Which orbitals give the best lower bound from a few operators: one C–S σ bond and one unpaired electron of the radical CC#C[S] with its C3–S bond stretched to 1.85 Å

The radical C₃H₃S (SMILES CC#C[S], with its heavy atoms numbered from the left), with its C3–S bond stretched from 1.63 to 1.85 Å. We keep 3 electrons in 3 atom-centred combinations of ROHF/6-31G orbitals of the doublet, and freeze the other 34. They are 1 = sp(C3→S), 2 = sp(S→C3), 3 = p(S).

Let a_p and b_p remove an up and a down electron from orbital p, and E_pq = a_p†a_q + b_p†b_q. Then H = Σ h_pq E_pq + ½ Σ (pq|rs) (E_pq E_rs − δ_qr E_ps) is defined by these rounded integrals, with h_pq = h_qp and (pq|rs) = (qp|rs) = (rs|pq). Any others are set to zero. That can drop small repulsion integrals, apart from their mean field, which we add to h. With that and the rounding, this H is only a model of the active space. Energies are in millihartree.
h11 = −1389, h22 = −1303, h33 = −1152, h12 = −342
(11|11) = 788, (11|22) = 403, (11|33) = 307, (22|22) = 564, (22|33) = 438, (33|33) = 445
(12|12) = 12, (23|23) = 35
(11|12) = 16, (22|12) = 14

E₀ is the lowest energy of this finite-basis H for 3 electrons with total spin 1/2. ⟨H⟩ is linear in the moments γ_pq = ⟨E_pq⟩ and Γ(pq|rs) = ⟨E_pq E_rs⟩ − δ_qr γ_ps, the spin-free one- and two-electron reduced density matrices (RDMs). As H is real, we can take the state to be real, with γ_pq = γ_qp and Γ(pq|rs) = Γ(rs|pq) = Γ(qp|sr). Minimizing ⟨H⟩ over all values of the moments that meet a chosen set of necessary conditions is a semidefinite program, and gives a lower bound (the variational 2-RDM method, or bootstrap).

Our operators are the excitations E_pq, the triplet excitations M_pq = √6 b_p†a_q, the singlet pairs S_pq = b_q a_p + b_p a_q, the triplet pairs T_pq = √6 a_q a_p, the hole pairs S† and T†, and c_p = √2 a_p and c†. The square roots only clear fractions. Averaging a state over all directions of its spin leaves γ and Γ unchanged, so we always do so, for trial states too. Then γ and Γ determine the averages of our operators' products. Normal ordering gives
⟨E_pq†E_rs⟩ = δ_pr γ_qs + Γ(qp|rs)
⟨M_pq†M_rs⟩ = 3δ_pr γ_qs − Γ(qp|rs) − 2Γ(qs|rp)
⟨S_pq†S_rs⟩ = Γ(pr|qs) + Γ(ps|qr)
⟨T_pq†T_rs⟩ = Γ(pr|qs) − Γ(ps|qr)
For holes, add 2δ_pq w_rs + 2δ_rs w_pq − δ_ps w_rq − δ_rq w_ps to each Γ(pq|rs), where w = δ − γ.

The N-representability conditions that we impose are:
- Sum rules, two for the number of electrons and one for the total spin: R = Σ γ_pp − 3, R_pq = Σ_r Γ(pq|rr) − 2γ_pq and V = Σ Γ(pq|qp) are zero.
- Box bounds: 0 ≤ γ_pp ≤ 2, 0 ≤ Γ(pp|qq) ≤ 4, and any other γ is within ±1 and Γ within ±2.
- ⟨A†A⟩ ≥ 0 for each single operator A above.
- The square O†O has ⟨O†O⟩ ≥ 0 for every real combination O of the operators in a chosen basis, so that their moment matrix ⟨A†B⟩ is positive semidefinite. It has a block for each type of operator, and the constant 1 counts as type E. Complete blocks give the P (S, T), Q (S†, T†) and G (E, M) conditions.

This H is small enough to diagonalize, so we do that first. To make a trial state, we take the main kets of the exact lowest state, and optimize and round their amplitudes. This trial state, which we don't normalize, gives an upper bound. In its kets, pq creates the singlet pair a_p†b_q† + a_q†b_p†, pp creates a_p†b_p†, and a lone p creates a_p†.
ψ = 100|12 3⟩ + 88|11 3⟩ + 71|22 3⟩ + 6|23 1⟩
Its energy is U ≈ −3237.776, and its correlation energy, counted from the determinant of its most occupied natural orbitals, is 14.8. The orbitals hold 1.09, 0.91 and 1.00 electrons. By the gap we mean U minus the lower bound, and by a gain or loss a rise or fall of the lower bound. We also solve with complete blocks beforehand, and use that bound and E₀ to judge our progress and decide when to stop.

We start with these operators in the basis:
Complete blocks: S, T
The bound is then −3285.5.

A complete block is the same condition in any orbitals, but a few operators are not, and nor are the box bounds. We add up to 8 operators in these orbitals, and then start again in localized orbitals that span the same space. To set that budget, we made a first run in each set of orbitals, not shown here. Each could go past 8 operators while its gap was still large, but had to stop once it had 20 or more. They added 8 and 7 respectively. We took the smallest number, but at least 8. At each step we look for single operators or small groups that would rule out the current minimizer, and shortlist them, mainly by cheap estimates that use ψ. We try each candidate by solving again, and keep the one that raises the bound most per operator. Those that we show or work through are picked afterwards: the winner, and a sample that favours large gains and violations. Choices are made before rounding, and ties or very near ties are broken arbitrarily. Gains, losses and computed bounds follow from the rounded gaps, so a very small gain or loss shows as zero. Moments, matrix entries, weights and other diagnostics are each rounded from unrounded values, so they can disagree in the last digits, or show as zero when small. Numbers are computed in floating point unless they are called proved. Proved bounds are rounded outwards, and the windows between them come from the printed numbers, as do percentages. By the minimizer we mean the optimal moments, taken near their analytic centre if they aren't unique.

In tables, O combines the new operators, and perhaps some already in the basis, so that its square has a negative average at the minimizer.

Steps 1 to 3, showing only what we keep:
step | gap | add | O | ⟨O†O⟩ | in ψ | gain
1 | 47.7 | S11†, S12† | S11† + 0.6 S12† | −0.83 | 0.021 | 35.7
2 | 12.03 | S33† | S33† + 0.9 S11† + 0.7 S12† | −1.2 | <0.01 | 3.00
3 | 9.03 | M11, M12 | M12 − 0.7 M11 | −0.067 | 0.0077 | 3.48

The dual solution is a certificate: it writes ⟨H⟩ as the bound plus nonnegative terms, such as weighted squares. A term's slack is its value in ψ, so the slacks add up to the gap and show where the bound, or ψ, falls short. In a tight certificate, an operator's square can therefore have a large weight only if the operator nearly annihilates ψ. A certificate's split into squares isn't unique, so squares that we quote in different places can come from different splits.

Step 4. The gap is 5.55. We try 3 candidates.
Terms with most slack, taking at most one from each block: the square of S23 − 0.59 S13 with weight 49 has 2.2; the square of T13 − 0.95 T23 with weight 30 has 2.2; the square of M12 − 0.7 M11 with weight 81 has 0.6.
(a) The minimizer has Γ(23|32) = −0.66 (−0.51 in ψ; coefficient 35 in ⟨H⟩, counting every term with this moment), Γ(13|32) = −0.531 (−0.49 in ψ; coefficient 0 in ⟨H⟩), γ33 = 1 and Γ(13|31) = −0.34. For O = E23 + 0.7 E13,
⟨O†O⟩ = [γ33 + Γ(23|32)] + 0.49[γ33 + Γ(13|31)] + 1.4Γ(13|32) = 0.340 + 0.323 − 0.743 = −0.080, against 0.052 in ψ.
Adding E13 and E23 gains 2.09.
(b) The minimizer has Γ(13|31) = −0.34 (−0.49 in ψ; coefficient 0 in ⟨H⟩) and Γ(11|22) = 0.616 (0.596 in ψ). For A = M12, B = M11 and C = M33,
⟨A†A⟩ = 3γ22 − 2Γ(11|22) − Γ(12|21) = 0.903
⟨A†B⟩ = 3γ12 − 3Γ(11|12) = 1.292, ⟨B†B⟩ = 3γ11 − 3Γ(11|11) = 1.85
⟨A†C⟩ = −Γ(12|33) − 2Γ(13|32) = 0.10, ⟨B†C⟩ = −Γ(11|33) − 2Γ(13|31) = −0.41, ⟨C†C⟩ = 3γ33 − 3Γ(33|33) = 3
So O = A − 0.7B − 0.1C has ⟨O†O⟩ = −0.047, against 0.020 in ψ.
Adding M33 gains 1.82.
Gains from other candidates: S13† and S23† → 1.28.
We keep M33, which flips the spin in p(S). The new certificate has M33 in the square of M12 − 0.7 M11 − 0.06 M33, with weight 81.

Step 5. The gap is 3.73. We try 5 candidates, and show 4.
Terms with most slack: the square of T13 − 0.99 T23 with weight 26 has 1.7; the square of S23 − 0.75 S13 with weight 47 has 0.8.
(a) The minimizer has Γ(11|22) = 0.666 (0.60 in ψ), γ11 = 1.090, Γ(11|11) = 0.476, Γ(11|12) = 0.546 and Γ(12|21) = 0.58. For O = M21 + 0.9 M11,
⟨O†O⟩ = [3γ11 − 2Γ(11|22) − Γ(12|21)] + 0.81[3γ11 − 3Γ(11|11)] − 5.4Γ(11|12) = 1.358 + 1.492 − 2.948 = −0.098, against 0.008 in ψ.
Adding M21 gains 2.18.
(b) The minimizer has γ22 = 0.937 (0.915 in ψ), Γ(22|22) = 0.301 (0.318 in ψ), γ12 = 0.971 and Γ(12|22) = 0.434. For O = S22† + 0.8 S12†,
⟨O†O⟩ = [4 − 4γ22 + 2Γ(22|22)] + 0.64[2 − γ11 − γ22 + Γ(11|22) + Γ(12|21)] + 1.6[2Γ(12|22) − 2γ12] = 0.854 + 0.780 − 1.718 = −0.084, against 0.014 in ψ.
Adding S22† gains 1.85.
Gains from other candidates: E13 and E23 → 0.74; M22 → 0.46.
We keep M21, which moves an electron from sp(C3→S) to sp(S→C3) and flips its spin. The operator M21 + 1.1 M11 puts an electron into the bonding combination of sp(S→C3) and sp(C3→S), φ2 + 1.1φ1 (where φ_p is orbital p), which already holds 1.98 electrons. So its square averages to only 0.076 in ψ, against 1.5 for M21 alone. The new certificate has M21 in the square of M11 + 0.88 M21 − 0.27 M12 + 0.08 M33, with weight 29.

Step 6. The gap is 1.552. We try 2 candidates.
Slack in each block or other part of the certificate, leaving out any that rounds to zero: single operators 0.17, M 1.05, S 0.33.
Terms with most slack: the square of M12 − 0.97 M11 − 0.26 M21 − 0.09 M33 with weight 77 has 0.95; the square of S23 − 0.7 S13 with weight 14 has 0.32.
(a) The minimizer has Γ(11|11) = 0.485 (0.489 in ψ). For A = S11†, B = S22† and C = S12†,
⟨A†A⟩ = 4 − 4γ11 + 2Γ(11|11) = 0.6291
⟨A†B⟩ = 2Γ(12|12) = 0.7866, ⟨B†B⟩ = 4 − 4γ22 + 2Γ(22|22) = 0.979
⟨A†C⟩ = −2γ12 + 2Γ(11|12) = −0.8666, ⟨B†C⟩ = −2γ12 + 2Γ(12|22) = −1.070, ⟨C†C⟩ = 2 − γ11 − γ22 + Γ(11|22) + Γ(12|21) = 1.194
So O = A − 0.5B + 0.3C has ⟨O†O⟩ = −0.0043, against 0.00056 in ψ.
Adding S22† gains 0.260.
(b) The minimizer has Γ(23|32) = −0.59 (−0.51 in ψ; coefficient 35 in ⟨H⟩) and Γ(11|22) = 0.600 (0.596 in ψ). For A = M12, B = M22 and C = M33,
⟨A†A⟩ = 3γ22 − 2Γ(11|22) − Γ(12|21) = 0.954
⟨A†B⟩ = −3Γ(12|22) = −1.310, ⟨B†B⟩ = 3γ22 − 3Γ(22|22) = 1.783
⟨A†C⟩ = −Γ(12|33) − 2Γ(13|32) = 0.03, ⟨B†C⟩ = −Γ(22|33) − 2Γ(23|32) = 0.26, ⟨C†C⟩ = 3γ33 − 3Γ(33|33) = 2.99
So O = A + 0.7B − 0.07C has ⟨O†O⟩ = −0.021, against 0.011 in ψ.
Adding M22 gains 1.200.
We keep M22, which flips the spin in sp(S→C3). The operator M22 − 0.9 M21 takes an electron from the antibonding combination of sp(S→C3) and sp(C3→S), φ2 − 0.9φ1, which holds only 0.02 electrons. So its square averages to only 0.068 in ψ, against 1.8 for M22 alone. The new certificate has M22 in the square of M22 + 0.93 M12 − 0.87 M21 − 0.47 M11 + …, with weight 78, and its cross terms with M22 supply −409 of the coefficient −684 of γ12 in ⟨H⟩.

With 8 operators added, the bound is −3238.128 and the gap is 0.352.

For a proof in whole numbers, we take the conditions that we chose, and leave out operators or split blocks wherever that loses little. We then search for whole numbers near their sum-of-squares certificate for 100⟨H⟩, by lattice reduction and simulated annealing, having found nothing good enough for 20⟨H⟩ or 40⟨H⟩. Each Gram matrix Z below is given by its lower triangle. It is positive semidefinite, since in Gaussian elimination every pivot is positive, and so Σ Z_AB ⟨A†B⟩ ≥ 0.

M12: 8393
M22: 7097 7961
M21: −4738 −6949 7281
M11: −3303 −3515 3115 1713
M33: −535 −599 535 276 46
Pivots: 8393, 1960, 188, 0.14, 0.005

S22: 7201
S11: −6807 6799
S33: 875 −389 4459
S12: 922 −1204 −286 422
Pivots: 7201, 364, 3826, 0.69

S11†: 2305
S12†: 1722 1288
S33†: 389 286 144
Pivots: 2305, 1.5, 65

Sum rules: −103816 R + 25779 R11 + 37129 R22 + 5473 R33 + 552 V
Subtract the averages of all these from 100⟨H⟩. For example, these coefficients of 100⟨H⟩ split as follows:
γ12: −68400 = −61512 (M) − 6888 (S†)
Γ(11|12): 3200 = 1128 (M) − 4816 (S) + 6888 (S†)
Γ(12|12): 1200 = 28428 (M) − 27228 (S)
Γ(12|21): 1200 = −1614 (M) + 422 (S) + 1288 (S†) + 1104 (sum rules)
Γ(12|22): 2800 = −888 (M) + 3688 (S)
Γ(23|32): 3500 = 2396 (M) + 1104 (sum rules)
The remainder is −323820 + 7157Γ(33|33), which by the box bounds is at least −323820.
So E₀ ≥ −323820/100. The computed bound was −3238.128, so this shorter proof gives up 0.072.

With the trial state, we have proved −3238.200 ≤ E₀ ≤ −3237.775, a window of 0.425, or 2.9% of ψ's correlation energy. Our earlier diagonalization gave E₀ ≈ −3237.779, so the lower bound is off by 0.421 and the upper by 0.004.

Now take localized orbitals. In terms of the first set of orbitals χ, they are:
1 = σ(C3–S) ≈ 0.74χ1 + 0.67χ2
2 = p(S) ≈ χ3
3 = σ*(C3–S) ≈ 0.67χ1 − 0.74χ2
The integrals are rounded afresh, so E₀ may change a little:
h11 = −1689, h22 = −1150, h33 = −1002, h13 = −10
(11|11) = 594, (11|22) = 365, (11|33) = 526, (22|22) = 445, (22|33) = 380, (33|33) = 512
(12|12) = 16, (13|13) = 135, (23|23) = 20
(11|13) = 67, (22|13) = −65, (33|13) = 42
(12|23) = −17

As before, we first diagonalize H, solve with complete blocks, and make a trial state:
ψ = 200|11 2⟩ − 20|33 2⟩ + 7|12 3⟩ + 3|13 2⟩
Its energy is U ≈ −3234.651, and its correlation energy, counted from its first ket, is 14.7. The orbitals hold 1.98, 1.00 and 0.02 electrons.

With the same starting basis, the bound is −3283.8.

Step 1. The gap is 49.1. We try 15 candidates, and show 7.
Terms with most slack: the square of S13 + 0.61 S33 + 0.25 S11 + 0.12 S22 with weight 154 has 21; the square of T23 + 0.15 T12 with weight 181 has 20.
(a) The minimizer has Γ(11|13) = −0.23 (0.00 in ψ; coefficient 134 in ⟨H⟩), γ13 = 0.07 (0.00 in ψ; coefficient −20 in ⟨H⟩), γ11 = 1.92, γ33 = 0.08, Γ(11|11) = 1.88, Γ(11|33) = 0.03 and Γ(13|31) = 0.03. For O = M11 − M13,
⟨O†O⟩ = [3γ11 − 3Γ(11|11)] + [3γ33 − 2Γ(11|33) − Γ(13|31)] − 2[3γ13 − 3Γ(11|13)] = 0.12 + 0.15 − 1.80 = −1.53, against 0.07 in ψ.
Adding M11 and M13 gains 31.6.
(b) For O = S11† + S13†,
⟨O†O⟩ = [4 − 4γ11 + 2Γ(11|11)] + [2 − γ11 − γ33 + Γ(11|33) + Γ(13|31)] + 2[2Γ(11|13) − 2γ13] = 0.08 + 0.06 − 1.20 = −1.06, against 0.04 in ψ.
Adding S11† and S13† gains 40.6.
(c) The minimizer has Γ(11|13) = −0.23 (0.00 in ψ; coefficient 134 in ⟨H⟩) and γ13 = 0.07 (0.00 in ψ; coefficient −20 in ⟨H⟩). For A = S11†, B = S13† and C = S33†,
⟨A†A⟩ = 4 − 4γ11 + 2Γ(11|11) = 0.07
⟨A†B⟩ = −2γ13 + 2Γ(11|13) = −0.60, ⟨B†B⟩ = 2 − γ11 − γ33 + Γ(11|33) + Γ(13|31) = 0.06
⟨A†C⟩ = 2Γ(13|13) = −0.72, ⟨B†C⟩ = −2γ13 + 2Γ(13|33) = −0.04, ⟨C†C⟩ = 4 − 4γ33 + 2Γ(33|33) = 3.83
So O = A + 0.9B + 0.2C has ⟨O†O⟩ = −1.1, against 0.04 in ψ.
Adding S11†, S13† and S33† gains 43.7.
Gains from other candidates: E11, E13 and E22 → 38.2; M11 and M33 → 0.9; M13 and M31 → 1.2; S11† and S22† → 0.8.
We keep S11† and S13†. Since S11† puts an electron into the nearly full σ(C3–S), it nearly annihilates ψ, and its square averages to only 0.040 there. The new certificate has S11† in the square of S13† + 0.38 S11†, with weight 135.

Step 2. The gap is 8.46. We try 17 candidates, and show 7.
(a) The minimizer has Γ(12|12) = −0.089 (0.00 in ψ; coefficient 16 in ⟨H⟩), γ11 = 1.964, γ22 = 0.994, Γ(11|11) = 1.94 and Γ(22|22) = 0.00. For O = S11† + S22†,
⟨O†O⟩ = [4 − 4γ11 + 2Γ(11|11)] + [4 − 4γ22 + 2Γ(22|22)] + 4Γ(12|12) = 0.02 + 0.02 − 0.36 = −0.32, against 0.040 in ψ.
Adding S22† gains 0.49.
(b) The minimizer has Γ(13|13) = −0.287 (−0.20 in ψ; coefficient 135 in ⟨H⟩), Γ(13|31) = −0.015 (−0.002 in ψ; coefficient 135 in ⟨H⟩) and γ33 = 0.042. For O = E13 + 0.15 E31,
⟨O†O⟩ = [γ33 + Γ(13|31)] + 0.0225[γ11 + Γ(13|31)] + 0.3Γ(13|13) = 0.0270 + 0.0439 − 0.0861 = −0.0152, against 0.0050 in ψ.
Adding E13 and E31 gains 1.04.
(c) The minimizer has Γ(11|11) = 1.937 (1.98 in ψ) and Γ(33|33) = 0.04. For O = S11† + 0.1 S33†,
⟨O†O⟩ = [4 − 4γ11 + 2Γ(11|11)] + 0.01[4 − 4γ33 + 2Γ(33|33)] + 0.4Γ(13|13) = 0.018 + 0.039 − 0.115 = −0.058, against 0 in ψ.
Adding S33† gains 3.07.
Gains from other candidates: E12 and E21 → 0.16; M13, M22 and M31 → 5.82; M13 and M31 → 1.98; M13 and M33 → 0.69.
We keep S33†, which puts a singlet pair into σ*(C3–S). To see why S11† and S33† go together, note that S11†|33 2⟩ = S33†|11 2⟩. These kets have amplitudes −20 and 200 in ψ, so they cancel in S11† + 0.1 S33†. Its square averages to 0 in ψ, against 0.040 for S11† alone. The new certificate has S33† in the square of S11† + 0.36 S13† + 0.11 S33†, with weight 114, and its cross terms with S33† supply 51 of the coefficient 135 of Γ(13|13) in ⟨H⟩.

Step 3. The gap is 5.39. We try 16 candidates, and show 8.
Terms with most slack: the square of S23 − 0.15 S12 with weight 113 has 2.1; the square of S12† with weight 107 has 1.4.
add | O | ⟨O†O⟩ | in ψ | gain
E12, E21, E32 | E12 − 0.2 E32 + 0.1 E21 | −0.043 | 0.039 | 2.28
E12, E32 | E12 − 0.2 E32 | −0.034 | 0.029 | 1.57
M11, M13, M22 | M11 − 0.4 M13 − 0.05 M22 | −0.010 | 0.018 | 0.24
M11, M31 | M11 − 0.03 M31 | −0.0038 | 0.010 | 0.09
M13, M22, M31 | M13 + 0.1 M22 − 0.1 M31 | −0.033 | 0.013 | 4.14
M31, M33 | M33 + 0.03 M31 | −0.0038 | 0.010 | 0.20
S12†, S23† | S12† − 0.2 S23† | −0.036 | 0.029 | 1.92
S22† | S22† + 0.9 S11† | −0.27 | 0.032 | 0.88
We keep M13, M22 and M31. Note that M13|33 2⟩ = −M31|11 2⟩. These kets have amplitudes −20 and 200 in ψ, so they cancel in M13 − 0.1 M31. Its square averages to 0.0037 in ψ, against 0.063 for M13 alone. The new certificate has M31 in the square of M13 − 0.1 M31 + 0.05 M22, with weight 196, and its cross terms with M31 supply 119 of the coefficient 135 of Γ(13|13) in ⟨H⟩.

Step 4. The gap is 1.247. We try 3 candidates, and show 2.
Terms with most slack: the square of S22 + 0.14 S13 + 0.14 S33 + 0.07 S11 with weight 60 has 0.81.
(a) The minimizer has Γ(11|13) = −0.013 (−0.005 in ψ; coefficient 134 in ⟨H⟩). For A = M11, B = M13 and C = M31,
⟨A†A⟩ = 3γ11 − 3Γ(11|11) = 0
⟨A†B⟩ = 3γ13 − 3Γ(11|13) = 0.0099, ⟨B†B⟩ = 3γ33 − 2Γ(11|33) − Γ(13|31) = 0.068
⟨A†C⟩ = −3Γ(11|13) = 0.038, ⟨B†C⟩ = −3Γ(13|13) = 0.60, ⟨C†C⟩ = 3γ11 − 2Γ(11|33) − Γ(13|31) = 5.92
So O = A − 0.6B + 0.05C has ⟨O†O⟩ = −0.0048, against 0.0071 in ψ.
Adding M11 gains 0.263.
(b) The minimizer has Γ(12|12) = −0.11 (0.00 in ψ; coefficient 16 in ⟨H⟩), γ11 = 1.98, γ22 = 1.00, Γ(11|11) = 1.98 and Γ(22|22) = 0.01. For O = S22† + 0.9 S11†,
⟨O†O⟩ = [4 − 4γ22 + 2Γ(22|22)] + 0.81[4 − 4γ11 + 2Γ(11|11)] + 3.6Γ(12|12) = 0.02 + 0.03 − 0.40 = −0.35, against 0.032 in ψ.
Adding S22† gains 0.837.
We keep S22†, which puts a singlet pair into p(S). The new certificate has S22† in the square of S22† + 0.22 S11† + 0.03 S13† + …, with weight 17, and its cross terms with S22† supply 14 of the coefficient 16 of Γ(12|12) in ⟨H⟩.

With 7 operators added, the bound is −3235.061 and the gap is 0.410. We stop here, because little is left to gain in this way.

For a proof in whole numbers, we take the conditions that we chose, and leave out operators or split blocks wherever that loses little. We then search for whole numbers near their sum-of-squares certificate for 100⟨H⟩, by lattice reduction and simulated annealing, having found nothing good enough for 20⟨H⟩ or 40⟨H⟩. Each Gram matrix Z below is given by its lower triangle. It is positive semidefinite, since in Gaussian elimination every pivot is positive, and so Σ Z_AB ⟨A†B⟩ ≥ 0.

M13: 20039
M31: −2036 207
M22: 926 −94 43
Pivots: 20039, 0.14, 0.16

S13: 16230
S33: 4424 1357
S22: 507 472 1342
S11: 526 164 65 20
Pivots: 16230, 151, 589, 0.12

S23: 404
S12: −36 4
Pivots: 404, 0.79

S13†: 20072
S22†: −1357 3369
S11†: 5640 335 1779
S33†: 492 28 157 14
Pivots: 20072, 3277, 38, 0.03

Single squares, with |O|² = O†O: 1448|M33|² + 4152|T13†|²
Sum rules: −79269 R + 25304 R11 − 11264 R13 + 11192 R22 + 26404 R33 + 798 V
Subtract the averages of all these from 100⟨H⟩. For example, these coefficients of 100⟨H⟩ split as follows:
γ13: −2000 = −24528 (S†) + 22528 (sum rules)
Γ(11|13): 13400 = 2104 (S) + 22560 (S†) − 11264 (sum rules)
Γ(12|21): 1600 = 4 (S) + 1596 (sum rules)
Γ(12|23): −3400 = −3328 (M) − 72 (S)
Γ(13|13): 13500 = 12216 (M) + 656 (S) + 628 (S†)
Γ(13|22): −13000 = −1664 (M) − 72 (S) − 11264 (sum rules)
Γ(13|31): 13500 = −4152 (single squares) − 20246 (M) + 16230 (S) + 20072 (S†) + 1596 (sum rules)
Γ(23|32): 2000 = 404 (S) + 1596 (sum rules)
The remainder is −323511 + 930Γ(11|33) + 967Γ(22|22), which by the box bounds is at least −323511.
So E₀ ≥ −323511/100. The computed bound was −3235.061, so this shorter proof gives up 0.049.

With the trial state, we have proved −3235.110 ≤ E₀ ≤ −3234.651, a window of 0.459, or 3.1% of ψ's correlation energy. Our earlier diagonalization gave E₀ ≈ −3234.661, so the lower bound is off by 0.449 and the upper by 0.010.

Each set of orbitals has its own trial state, and complete blocks would leave them gaps of 0.290 and 0.288. So to compare them, we give how far each gap is above that:
operators added, at most | atom-centred orbitals | localized orbitals
0 | 47.4 | 48.8
2 | 11.74 | 8.17
3 | 8.74 | 5.10
5 | 5.26 | 5.10
6 | 3.44 | 0.959
8 | 0.062 | 0.122
The search in localized orbitals stopped at 7 operators, so its column can't improve beyond that.